Pair binding on a seven-site cluster with 13 bonds in the repulsive Hubbard model, over a range of U

The seven sites have one orbital each, and the 13 bonds are 1–2–3–4, 1–4, 1–6, 1–7, 2–4, 2–5, 2–6, 2–7, 3–5, 3–6 and 3–7. The Hamiltonian is H = −t Σ hᵢⱼ + U Σ nᵢ↑nᵢ↓, where hᵢⱼ = Σσ (c†ᵢσ cⱼσ + h.c.) hops along a bond. Here t = 1, so energies are in units of t.

E(N) is the lowest energy of this finite model with N electrons, and Δ = E(10) + E(8) − 2E(9) is negative when a pair binds. What is its sign throughout 2 ≤ U ≤ 4?

Lower bounds are rounded down, intervals where Δ's sign is proved are rounded inwards, and those that contain a change of sign outwards. Percentages come from the printed intervals.

The one-electron levels are −3.996, −0.692, 0 (twice), 0.552, 1.479 and 2.657, so nine free electrons leave an open shell, with one in the orbital at 0.552. Values on a grid prove nothing in between, but each E is a minimum of functions linear in U, and so is concave. It therefore lies above the chord through any two lower bounds, between their points, and below the straight line ⟨H(U)⟩ of any one trial state, whose slope is that state's number of doubly occupied sites. The lower bounds below come from verified Cholesky factorizations (the numbers of multiplets are 1225 for N = 8, 735 for N = 9 and 441 for N = 10; 1.8 s in all), and the lines from the lowest state at each point, rounded upwards.

U | E(8) ≥ | line above E(8) | E(9) ≥ | line above E(9) | E(10) ≥ | line above E(10)
2 | −4.7952 | −8.3227 + 1.7638U | −3.0504 | −8.4774 + 2.7136U | −1.1023 | −7.9554 + 3.4267U
2.8 | −3.4526 | −7.9298 + 1.5991U | −0.9366 | −8.1383 + 2.5721U | 1.5990 | −7.7275 + 3.331U
3 | −3.1363 | −7.8273 + 1.5637U | −0.4256 | −8.0412 + 2.5386U | 2.2632 | −7.6695 + 3.311U
3.2 | −2.8269 | −7.7249 + 1.5307U | 0.0534 | −7.4634 + 2.3491U | 2.9235 | −7.6119 + 3.2924U
3.4 | −2.5239 | −7.623 + 1.4998U | 0.5211 | −7.3937 + 2.328U | 3.5802 | −7.5551 + 3.2752U
4 | −1.6491 | −7.3255 + 1.4192U | 1.9007 | −7.1894 + 2.2726U | 5.5314 | −7.3909 + 3.2306U

The lines above E(9) from U = 2 and 2.8 meet at U ≈ 2.39647, at a height of −1.9743. The rival chord, under the mean of E(8) and E(10), is at −1.9467 there and clears both ends too, so Δ > 0 on that whole interval. Between U = 3.4 and 3.2, the chord under the mean of E(8) and E(10) minus the line −7.3937 + 2.328U above E(9) goes from 0.00665 to −0.0076, which gives Δ > 0 from 3.4 down to 3.307. Between U = 3 and 2.8, the chord under E(9) minus the line −7.7484 + 2.43735U above the mean of E(8) and E(10) goes from 0.01075 to −0.01278, which gives Δ < 0 from 3 down to 2.909. The points were chosen one at a time, each near the middle of a long stretch that was still open. Using every interval's chords and the lines from its two ends, they decide this much:

point added | proved | share of the range left open
2 and 4 | Δ > 0 on (2, 2.37) and (3.77, 4) | 70%
3 | Δ > 0 on (2, 2.57) and (3.62, 4); Δ < 0 on (2.95, 3.09) | 46%
3.4 | Δ > 0 on (2, 2.57) and (3.33, 4); Δ < 0 on (2.95, 3.15) | 28%
2.8 | Δ > 0 on (2, 2.87) and (3.33, 4); Δ < 0 on (2.91, 3.15) | 11%
3.2 | Δ > 0 on (2, 2.879) and (3.307, 4); Δ < 0 on (2.909, 3.266) | 3.6%

Δ changes sign somewhere in 2.879 ≤ U ≤ 2.909. Δ changes sign somewhere in 3.266 ≤ U ≤ 3.307. Repulsion alone thus binds a pair here: at U = 3, two copies of the cluster gain at least 0.0215 (in units of t) by holding 8 and 10 electrons instead of 9 each.